Three-index conditions on a few orbitals: trans-hex-3-ene-1,5-diyne (C₆H₄), (10e, 10o)

The model geometry is planar C2h, with these bond lengths in Å: C1–C2, C5–C6 1.20; C2–C3, C4–C5 1.40; C3–C4 1.34; C1–H1, C6–H4 1.05; C3–H2, C4–H3 1.08. Angles: C2–C1–H1 180°, C1–C2–C3 180°, C4–C5–C6 180°, C5–C6–H4 180°, C2–C3–C4 123°, H2–C3–C4 121°. Dihedral: C2–C3–C4–C5 180°. H is the Coulomb Hamiltonian of 10 electrons in the 10 natural orbitals of a ¹Ag CASSCF/def2-SVP solution, with 15 inner orbitals (8 ag, 7 bu) kept full. This finite model is defined by its integrals in double precision, and its lower bounds say nothing about the continuum.

Orbitals (C2h labels; main atomic weights):
1 (au): π(C–C); C2/C5 2p 44%, C1/C6 2p 30%
2 (bg): π(C1–C2, C5–C6); C2/C5 2p 52%, C1/C6 2p 44%
3 (ag): in-plane π(C1–C2, C5–C6); C1/C6 2p 51%, C2/C5 2p 48%
4 (bu): in-plane π(C1–C2, C5–C6); C1/C6 2p 50%, C2/C5 2p 49%
5 (au): π(C3–C4); C3/C4 2p 68%, C1/C6 2p 26%
6 (bg): π*(C3–C4); C3/C4 2p 62%, C1/C6 2p 30%
7 (bu): in-plane π*(C1–C2, C5–C6); C1/C6 2p 50%, C2/C5 2p 49%
8 (ag): in-plane π*(C1–C2, C5–C6); C2/C5 2p 50%, C1/C6 2p 49%
9 (au): π*(C1–C2, C5–C6); C2/C5 2p 51%, C1/C6 2p 44%
10 (bg): π*(C–C); C2/C5 2p 40%, C3/C4 2p 33%

The determinant Φ with occupations |2222200000⟩ lies at −229.2076 hartree. E is H's lowest singlet eigenvalue, in millihartree (mEh) from there, and −E will be called the correlation energy. On which orbitals must T1 and T2′ be imposed to mend the DQG lower bound?

Energy bounds are rounded outwards (lower ones down, upper ones up). The gaps and percentages that follow come from the printed numbers.

⟨H⟩ is linear in the one- and two-electron density matrices (the moments), so its minimum under conditions that every state obeys is a lower bound, here certified in interval arithmetic. The minimizing moments are called the optimum. With annihilators a, occupations n = a†a and their total N, ⟨B†B⟩ ≥ 0 for any linear combination B of monomials aa (D), a†a† (Q) or a†a (G). For aaa (T1) or a†aa (T2), the three-electron terms cancel in ⟨B†B + BB†⟩ ≥ 0. T2′ is ⟨B†B + CC†⟩ ≥ 0, where C is of type a†aa and B adds single annihilators to it. The moments are spin-invariant, and obey the sum rules ⟨X(N − 10)⟩ = ⟨XS_z⟩ = 0 for X = 1 or a†a.

Full CI (4,936 ¹Ag functions) gives a state Ψ with the leading weights |2222200000⟩ 0.845, |2222020000⟩ 0.028, |2211201100⟩ 0.015, |1222110001⟩ 0.0095, |2122110010⟩ 0.0065, |1122200011⟩ 0.0054 and occupations 1.949, 1.942, 1.941, 1.941, 1.894, 0.115, 0.060, 0.059, 0.055, 0.045. Ψ proves E ≤ −166.760 and is numerically exact, so a lower bound's gap to that is its own slack. DQG gives E ≥ −177.35 in 0.5 s, a gap of 10.59 mEh, or 6.4% of the correlation energy.

Restricted to k orbitals, T1 and T2′ are matrices with one row for each operator, or k(2k² − k + 1) spin-adapted rows. The DQG optimum, with (uncertified) occupations 1.943, 1.935, 1.936, 1.935, 1.877, 0.134, 0.066, 0.063, 0.061, 0.050, violates them by over 10⁻⁵ on 1 of the 45 pairs, 20 of the 120 triples and 83 of the 210 quadruples of orbitals. An eigenvalue is the least value of a condition's mean square over B with coefficients of norm 1. Each line below adds the conditions on one of the most violated sets to DQG, or on all sets of a size at once, as separate matrices.
orbitals | rows | lowest eigenvalue | E ≥ | DQG gap closed
{9,10} | 14 | −0.00026 | −177.35 | 0%
{1,5,6} | 48 | −0.0072 | −177.26 | 0.8%
{1,5,9} | 48 | −0.0047 | −177.27 | 0.8%
{2,6,10} | 48 | −0.0040 | −177.29 | 0.6%
{1,5,6,10} | 116 | −0.0099 | −176.94 | 3.9%
{1,5,6,9} | 116 | −0.0085 | −177.18 | 1.6%
{1,2,5,6} | 116 | −0.0082 | −177.20 | 1.4%
{1,5,6,7} | 116 | −0.0076 | −177.26 | 0.8%
all pairs | 630 | – | −177.35 | 0%
all triples | 5760 | – | −177.12 | 2.2%

Now grow the best of those quadruples, 1 [π(C–C)], 5 [π(C3–C4)], 6 [π*(C3–C4)] and 10 [π*(C–C)], by adding each time the orbital that exposes the lowest eigenvalue. The DQG optimum violates T1 on the set. Take B₁ = a₁₀↑a₆↓a₆↑, B₂ = a₁₀↑a₅↓a₅↑ and B₃ = a₆↑a₅↓a₅↑ (braces are anticommutators).
rounded mean of | Ψ | DQG
{B₁†, B₁} = n₆↑n₆↓n₁₀↑ + (1−n₆↑)(1−n₆↓)(1−n₁₀↑) = 1 − n₆↑ − n₆↓ − n₁₀↑ + n₆↑n₆↓ + n₆↑n₁₀↑ + n₆↓n₁₀↑ | 0.9110 | 0.9053
{B₂†, B₂} = n₅↑n₅↓n₁₀↑ + (1−n₅↑)(1−n₅↓)(1−n₁₀↑) | 0.0438 | 0.0441
{B₃†, B₃} = n₅↑n₅↓n₆↑ + (1−n₅↑)(1−n₅↓)(1−n₆↑) | 0.0156 | 0.0127
{B₁†, B₂} = [n₁₀↑ + (1−n₁₀↑)]a†₆↑a†₆↓a₅↓a₅↑ = a†₆↑a†₆↓a₅↓a₅↑ | −0.1687 | −0.1913
{B₁†, B₃} = [n₆↑ + (1−n₆↑)]a†₆↓a†₁₀↑a₅↓a₅↑ = a†₆↓a†₁₀↑a₅↓a₅↑ | 0.0425 | 0.0237
{B₂†, B₃} = [n₅↑n₅↓ − (1−n₅↑)(1−n₅↓)]a†₁₀↑a₆↑ = −(1 − n₅↑ − n₅↓)a†₁₀↑a₆↑ | −0.0188 | −0.0148
For B = B₁ + 5B₂ + 3B₃, the last column gives ⟨B†B + BB†⟩ = 0.9053 + 25×0.0441 + 9×0.0127 − 10×0.1913 + 6×0.0237 − 30×0.0148 = −0.0927, against 0.1504 in Ψ.
The DQG optimum violates T2′ on the set. Take B₁ = a†₅↓a₆↑a₁↑, B₂ = a†₅↓a₆↑a₅↑, B₃ = a†₁↓a₆↑a₁↑ and B₄ = a†₁↓a₆↑a₅↑.
rounded mean of | Ψ | DQG
{B₁†, B₁} = n₁↑(1−n₅↓)n₆↑ + (1−n₁↑)n₅↓(1−n₆↑) = n₅↓ − n₁↑n₅↓ + n₁↑n₆↑ − n₅↓n₆↑ | 0.04688 | 0.04767
{B₂†, B₂} = n₅↑(1−n₅↓)n₆↑ + (1−n₅↑)n₅↓(1−n₆↑) | 0.01807 | 0.01992
{B₃†, B₃} = n₁↑(1−n₁↓)n₆↑ + (1−n₁↑)n₁↓(1−n₆↑) | 0.01516 | 0.01095
{B₄†, B₄} = (1−n₁↓)n₅↑n₆↑ + n₁↓(1−n₅↑)(1−n₆↑) | 0.01365 | 0.01075
{B₁†, B₂} = [(1−n₅↓)n₆↑ − n₅↓(1−n₆↑)]a†₁↑a₅↑ = −(n₅↓ − n₆↑)a†₁↑a₅↑ | −0.01673 | −0.01041
{B₁†, B₃} = −[n₁↑n₆↑ − (1−n₁↑)(1−n₆↑)]a†₁↓a₅↓ = (1 − n₁↑ − n₆↑)a†₁↓a₅↓ | 0.00700 | 0.00034
{B₁†, B₄} = −[n₆↑ + (1−n₆↑)]a†₁↑a†₁↓a₅↓a₅↑ = −a†₁↑a†₁↓a₅↓a₅↑ | −0.00945 | −0.01444
{B₂†, B₃} = [n₆↑ + (1−n₆↑)]a†₁↓a†₅↑a₅↓a₁↑ = a†₁↓a†₅↑a₅↓a₁↑ | −0.00638 | −0.00395
{B₂†, B₄} = −[n₅↑n₆↑ − (1−n₅↑)(1−n₆↑)]a†₁↓a₅↓ = (1 − n₅↑ − n₆↑)a†₁↓a₅↓ | −0.00228 | −0.00458
{B₃†, B₄} = [(1−n₁↓)n₆↑ − n₁↓(1−n₆↑)]a†₁↑a₅↑ = −(n₁↓ − n₆↑)a†₁↑a₅↑ | −0.00745 | −0.00549
For B = B₁ + B₂ + B₃ + 2B₄, the last column gives ⟨B†B + BB†⟩ = 0.04767 + 0.01992 + 0.01095 + 4×0.01075 − 2×0.01041 + 2×0.00034 − 4×0.01444 − 2×0.00395 − 4×0.00458 − 4×0.00549 = −0.00454, against 0.02577 in Ψ. With 116 rows on {1,5,6,10} (0.8 s), E ≥ −176.94: 3.9% of the DQG gap is closed.

Adding orbital 2, 3, 4, 7, 8 or 9 would expose an eigenvalue of −0.0095, −0.00097, −0.0017, −0.00059, −0.0014 or −0.0065, so 2 [π(C1–C2, C5–C6)] is next. The previous optimum violates T1 on the enlarged set. Take B₁ = a₆↑a₂↑a₁↓, B₂ = a₁₀↑a₅↓a₂↑, B₃ = a₁₀↑a₂↑a₁↓ and B₄ = a₆↑a₅↓a₂↑.
rounded mean of | Ψ | optimum
{B₁†, B₁} = n₁↓n₂↑n₆↑ + (1−n₁↓)(1−n₂↑)(1−n₆↑) = 1 − n₁↓ − n₂↑ − n₆↑ + n₁↓n₂↑ + n₁↓n₆↑ + n₂↑n₆↑ | 0.04574 | 0.04974
{B₂†, B₂} = n₂↑n₅↓n₁₀↑ + (1−n₂↑)(1−n₅↓)(1−n₁₀↑) | 0.01445 | 0.01428
{B₃†, B₃} = n₁↓n₂↑n₁₀↑ + (1−n₁↓)(1−n₂↑)(1−n₁₀↑) | 0.01394 | 0.01292
{B₄†, B₄} = n₂↑n₅↓n₆↑ + (1−n₂↑)(1−n₅↓)(1−n₆↑) | 0.01134 | 0.00802
{B₁†, B₂} = −[n₂↑ + (1−n₂↑)]a†₁↓a†₆↑a₁₀↑a₅↓ = −a†₁↓a†₆↑a₁₀↑a₅↓ | 0.01415 | 0.02063
{B₁†, B₃} = [n₁↓n₂↑ − (1−n₁↓)(1−n₂↑)]a†₆↑a₁₀↑ = −(1 − n₁↓ − n₂↑)a†₆↑a₁₀↑ | 0.00650 | 0.00437
{B₁†, B₄} = −[n₂↑n₆↑ − (1−n₂↑)(1−n₆↑)]a†₁↓a₅↓ = (1 − n₂↑ − n₆↑)a†₁↓a₅↓ | 0.01078 | 0.00453
{B₂†, B₃} = −[n₂↑n₁₀↑ − (1−n₂↑)(1−n₁₀↑)]a†₅↓a₁↓ = (1 − n₂↑ − n₁₀↑)a†₅↓a₁↓ | 0.00548 | 0.00442
{B₂†, B₄} = [n₂↑n₅↓ − (1−n₂↑)(1−n₅↓)]a†₁₀↑a₆↑ = −(1 − n₂↑ − n₅↓)a†₁₀↑a₆↑ | −0.00251 | −0.00296
{B₃†, B₄} = −[n₂↑ + (1−n₂↑)]a†₁↓a†₁₀↑a₆↑a₅↓ = −a†₁↓a†₁₀↑a₆↑a₅↓ | 0.00508 | 0.00612
For B = B₁ − 2B₂ + B₃ − 2B₄, the last column gives ⟨B†B + BB†⟩ = 0.04974 + 4×0.01428 + 0.01292 + 4×0.00802 − 4×0.02063 + 2×0.00437 − 4×0.00453 − 4×0.00442 − 8×0.00296 − 4×0.00612 = −0.00588, against 0.01380 in Ψ.
The previous optimum violates T2′ on the enlarged set. Take B₁ = a†₂↓a₁₀↑a₅↑, B₂ = a†₁↓a₆↑a₂↑ and B₃ = a†₂↓a₆↑a₁↑, with {B₁†, B₂} = 0.
rounded mean of | Ψ | optimum
{B₁†, B₁} = (1−n₂↓)n₅↑n₁₀↑ + n₂↓(1−n₅↑)(1−n₁₀↑) = n₂↓ − n₂↓n₅↑ − n₂↓n₁₀↑ + n₅↑n₁₀↑ | 0.0427 | 0.0485
{B₂†, B₂} = (1−n₁↓)n₂↑n₆↑ + n₁↓(1−n₂↑)(1−n₆↑) | 0.0192 | 0.0101
{B₃†, B₃} = n₁↑(1−n₂↓)n₆↑ + (1−n₁↑)n₂↓(1−n₆↑) | 0.0140 | 0.0086
{B₁†, B₃} = [(1−n₂↓) + n₂↓]a†₅↑a†₁₀↑a₆↑a₁↑ = a†₅↑a†₁₀↑a₆↑a₁↑ | −0.0099 | −0.0139
{B₂†, B₃} = −[n₆↑ + (1−n₆↑)]a†₂↑a†₂↓a₁↓a₁↑ = −a†₂↑a†₂↓a₁↓a₁↑ | −0.0059 | −0.0088
For B = B₁ + 2B₂ + 3B₃, the last column gives ⟨B†B + BB†⟩ = 0.0485 + 4×0.0101 + 9×0.0086 − 6×0.0139 − 12×0.0088 = −0.0227, against 0.1153 in Ψ. With 230 rows on {1,2,5,6,10} (0.9 s), E ≥ −176.20: 11% of the DQG gap is closed.

Adding orbital 3, 4, 7, 8 or 9 would expose an eigenvalue of −0.00016, −0.0024, −0.00042, −0.0036 or −0.011, so 9 [π*(C1–C2, C5–C6)] is next. The previous optimum violates T1 on the enlarged set. Take B₁ = a₁₀↑a₅↑a₂↑ and B₂ = a₉↑a₅↑a₁↑.
rounded mean of | Ψ | optimum
{B₁†, B₁} = n₂↑n₅↑n₁₀↑ + (1−n₂↑)(1−n₅↑)(1−n₁₀↑) = 1 − n₂↑ − n₅↑ − n₁₀↑ + n₂↑n₅↑ + n₂↑n₁₀↑ + n₅↑n₁₀↑ | 0.0074 | 0.0094
{B₂†, B₂} = n₁↑n₅↑n₉↑ + (1−n₁↑)(1−n₅↑)(1−n₉↑) | 0.0126 | 0.0068
{B₁†, B₂} = [n₅↑ + (1−n₅↑)]a†₂↑a†₁₀↑a₉↑a₁↑ = a†₂↑a†₁₀↑a₉↑a₁↑ | 0.0079 | 0.0096
In the last column the cross term's size exceeds the Cauchy–Schwarz limit √(0.0094×0.0068) = 0.0080. For B = B₁ − B₂, ⟨B†B + BB†⟩ = 0.0094 + 0.0068 − 2×0.0096 = −0.0030, against 0.0042 in Ψ.
The previous optimum violates T2′ on the enlarged set. Take B₁ = a†₅↓a₆↑a₂↑, B₂ = a†₁↓a₉↑a₅↑, B₃ = a†₅↓a₁₀↑a₂↑ and B₄ = a†₅↓a₉↑a₁↑, with {B₁†, B₂} = {B₂†, B₃} = 0.
rounded mean of | Ψ | optimum
{B₁†, B₁} = n₂↑(1−n₅↓)n₆↑ + (1−n₂↑)n₅↓(1−n₆↑) = n₅↓ − n₂↑n₅↓ + n₂↑n₆↑ − n₅↓n₆↑ | 0.0536 | 0.0558
{B₂†, B₂} = (1−n₁↓)n₅↑n₉↑ + n₁↓(1−n₅↑)(1−n₉↑) | 0.0429 | 0.0464
{B₃†, B₃} = n₂↑(1−n₅↓)n₁₀↑ + (1−n₂↑)n₅↓(1−n₁₀↑) | 0.0225 | 0.0202
{B₄†, B₄} = n₁↑(1−n₅↓)n₉↑ + (1−n₁↑)n₅↓(1−n₉↑) | 0.0129 | 0.0083
{B₁†, B₃} = [n₂↑(1−n₅↓) − (1−n₂↑)n₅↓]a†₆↑a₁₀↑ = (n₂↑ − n₅↓)a†₆↑a₁₀↑ | 0.0158 | 0.0141
{B₁†, B₄} = [(1−n₅↓) + n₅↓]a†₂↑a†₆↑a₉↑a₁↑ = a†₂↑a†₆↑a₉↑a₁↑ | −0.0072 | −0.0050
{B₂†, B₄} = −[n₉↑ + (1−n₉↑)]a†₅↑a†₅↓a₁↓a₁↑ = −a†₅↑a†₅↓a₁↓a₁↑ | −0.0094 | −0.0130
{B₃†, B₄} = [(1−n₅↓) + n₅↓]a†₂↑a†₁₀↑a₉↑a₁↑ = a†₂↑a†₁₀↑a₉↑a₁↑ | 0.0079 | 0.0096
For B = B₁ + B₂ − 2B₃ + 3B₄, the last column gives ⟨B†B + BB†⟩ = 0.0558 + 0.0464 + 4×0.0202 + 9×0.0083 − 4×0.0141 − 6×0.0050 − 6×0.0130 − 12×0.0096 = −0.0219, against 0.0450 in Ψ. With 402 rows on {1,2,5,6,9,10} (1.6 s), E ≥ −173.75: 34% of the DQG gap is closed.

Adding orbital 3, 4, 7 or 8 would expose an eigenvalue of −0.00086, −0.0032, −0.0014 or −0.0040, so 8 [in-plane π*(C1–C2, C5–C6)] is next. With 644 rows on {1,2,5,6,8,9,10} (2.0 s), E ≥ −173.70: 34% of the DQG gap is closed.

Adding orbital 3, 4 or 7 would expose an eigenvalue of −0.0029, −0.0024 or −0.0051, so 7 [in-plane π*(C1–C2, C5–C6)] is next. With 968 rows on {1,2,5,6,7,8,9,10} (2.4 s), E ≥ −172.75: 43% of the DQG gap is closed.

Adding orbital 3 or 4 would expose an eigenvalue of −0.0049 or −0.0063, so 4 [in-plane π(C1–C2, C5–C6)] is next. With 1,386 rows on {1,2,4,5,6,7,8,9,10} (4.9 s), E ≥ −172.52: 46% of the DQG gap is closed.

Orbital 3 [in-plane π(C1–C2, C5–C6)] comes last. With 1,910 rows on {1,2,3,4,5,6,7,8,9,10} (11 s), E ≥ −168.130: 87% of the DQG gap is closed, and 1.370 mEh (0.82% of the correlation energy) is left.

So 9 of the 10 orbitals, with 73% of the rows, bring 52% of what all 10 gain.